Young-diagram inequalities for the SU(4) chain of bow ties

For each n ∈ ℤ, the sites aₙ, bₙ, cₙ, dₙ and fₙ have four states (colours), P swaps two sites, and

H = Σₙ [P(aₙ, cₙ) + P(bₙ, cₙ) + P(cₙ, dₙ) + P(cₙ, fₙ) + P(aₙ, bₙ) + P(dₙ, fₙ) + P(dₙ, aₙ₊₁) + P(fₙ, bₙ₊₁)].

Bound the ground-state energy per cell, e, in exact rationals.

Bounds and percentage ranges are rounded outwards (lower ends down, upper ends up), but values after ≈ are rounded to the nearest. The gap and percentages come from the printed bounds.

Averaged over n, let x = ⟨P(aₙ, cₙ) + P(bₙ, cₙ) + P(cₙ, dₙ) + P(cₙ, fₙ)⟩/4, y = ⟨P(aₙ, bₙ) + P(dₙ, fₙ)⟩/2 and z = ⟨P(dₙ, aₙ₊₁) + P(fₙ, bₙ₊₁)⟩/2, so that e = 4x + 2y + 2z. A block here is two groups of sites, with one coupling inside each and one between them. The sum P(A) of all swaps in a group equals Σ(column − row) over the boxes of its Young diagram, which has at most four rows and is written by row lengths. The swaps across are P(A; B) = P(A ∪ B) − P(A) − P(B), and α⊗β → γ gives the diagrams of A, B and A ∪ B. A block's lowest level, averaged over its images under the lattice's symmetries, is a linear inequality on the means, and a linear program combines these.

Single bonds give x ≥ −1, y ≥ −1 and z ≥ −1, so e ≥ −4 − 2 − 2 = −8. Such blocks of three or four gain nothing in x, y and z alone.

Blocks of five sites:
- P(a₁, b₁, d₁, f₁; c₁) is least for [211]⊗[1] → [2111], at −5 + 2 = −3, so x ≥ −3/4 (the last optimum had −1).
Then e = 4x + 2y + 2z ≥ −3 − 2 − 2 = −7. An optimal point is x = −3/4, y = −1, z = −1. Such blocks of six gain nothing in x, y and z alone.

Bring in the uncoupled p = ⟨P(cₙ, aₙ₊₁) + P(cₙ, bₙ₊₁) + P(dₙ, cₙ₊₁) + P(fₙ, cₙ₊₁)⟩/4, which must cancel in the end:
- P(c₁, f₁, a₂, c₂; d₁, b₂) is least for [211]⊗[2] → [2211], at −5 + 2 − 1 = −4, tied with [22]⊗[11] → [2211], [22]⊗[2] → [222] and [31]⊗[11] → [3111], so x + y + z + p ≥ −2.
- 2P(c₁, a₂; d₁) − P(c₁, a₂) is least for [11]⊗[1] → [111], at 2(−3 + 1) − (−1) = −3, tied with [2]⊗[1] → [21], so 2x + 2z − p ≥ −3.
Then e = 2x + (2/3)(x + y + z + p) + (2/3)(2x + 2z − p) + (4/3)y ≥ −3/2 − 4/3 − 2 − 4/3 = −37/6 ≈ −6.1667. An optimal point is x = −3/4, y = −1, z = −7/12, p = 1/3.

Bring in the uncoupled q = ⟨P(dₙ, bₙ₊₁) + P(fₙ, aₙ₊₁)⟩/2, which must cancel in the end:
- 3P(c₁, f₁, a₂; d₁) − P(c₁, f₁, a₂) is least for [111]⊗[1] → [1111], at 3(−6 + 3) − (−3) = −6, tied with [21]⊗[1] → [211] and [3]⊗[1] → [31], so 2x + 3y + 3z − p − q ≥ −6.
- 2P(d₁, f₁, a₂, b₂; c₁, c₂) + 3P(d₁, f₁, a₂, b₂) is least for [1111]⊗[11] → [2211], at 2(−5 + 6 + 1) + 3×(−6) = −14, tied with [1111]⊗[2] → [3111] and [211]⊗[2] → [2211], so 4x + 3y + 3z + 4p + 3q ≥ −7.
Then e = (16/7)x + (3/7)(2x + 3y + 3z − p − q) + (1/7)(4x + 3y + 3z + 4p + 3q) + (1/7)(2x + 2z − p) + (2/7)y ≥ −12/7 − 18/7 − 1 − 3/7 − 2/7 = −6. An optimal point is x = −3/4, y = −1, z = −1/2, p = 1/2, q = −1/2.

All two-group blocks of up to six among seven consecutive sites (ordered a₁, b₁, c₁, d₁, f₁, a₂, …), with 12 unknowns, stay at −6. The uncoupled p and q were picked with hindsight, by trying subsets of the means in this program's certificate.

From above, take products of antisymmetrized blocks. A swap is −1 inside one, and between blocks its mean is the chance of equal colours. Periods of 1 and 2 cells were searched.
- Single sites, repeated every cell: give colour 1 to a₁, f₁, colour 2 to b₁, d₁ and colour 3 to c₁. Then x = 0, y = 0 and z = 0, so e ≤ 0.
- Pairs, repeated every two cells: antisymmetrize b₁c₁ in colours {1, 2}, d₁f₁ in colours {3, 4}, a₂b₂ in colours {1, 2} and c₂f₂ in colours {3, 4}; give colour 1 to d₂ and colour 3 to a₁. Then x = (−2×1 + 6×0)/8 = −1/4, y = (2×0 − 2×1)/4 = −1/2 and z = 0, so e ≤ −2.
- Up to four sites, repeated every two cells: antisymmetrize a₁b₁c₁ in colours {1, 2, 3}, d₁f₁a₂b₂ in a singlet and c₂d₂f₂ in colours {1, 2, 4}. Then x = (−4×1 + 4×1/4)/8 = −3/8, y = −1 and z = (−2×1 + 2×2/9)/4 = −7/18, so e ≤ −77/18 ≈ −4.2778.

Numerically, weighted clusters of 8 sites certify e ≥ −5.730 (0.4 s for the best cluster tried), and a matrix-product state of bond dimension 32 certifies e ≤ −5.061 (4 s). The gap between the rational bounds −6 and −77/18 is 1.72, about 24% of the best upper bound's depth below the infinite-temperature energy of 2. By the numerical bounds, the rational lower bound's own error is 15 to 55% of that gap.

The matrix-product state has x = −0.619, y = −0.938, z = −0.355, p = 0.342 and q = −0.074 (uncertified).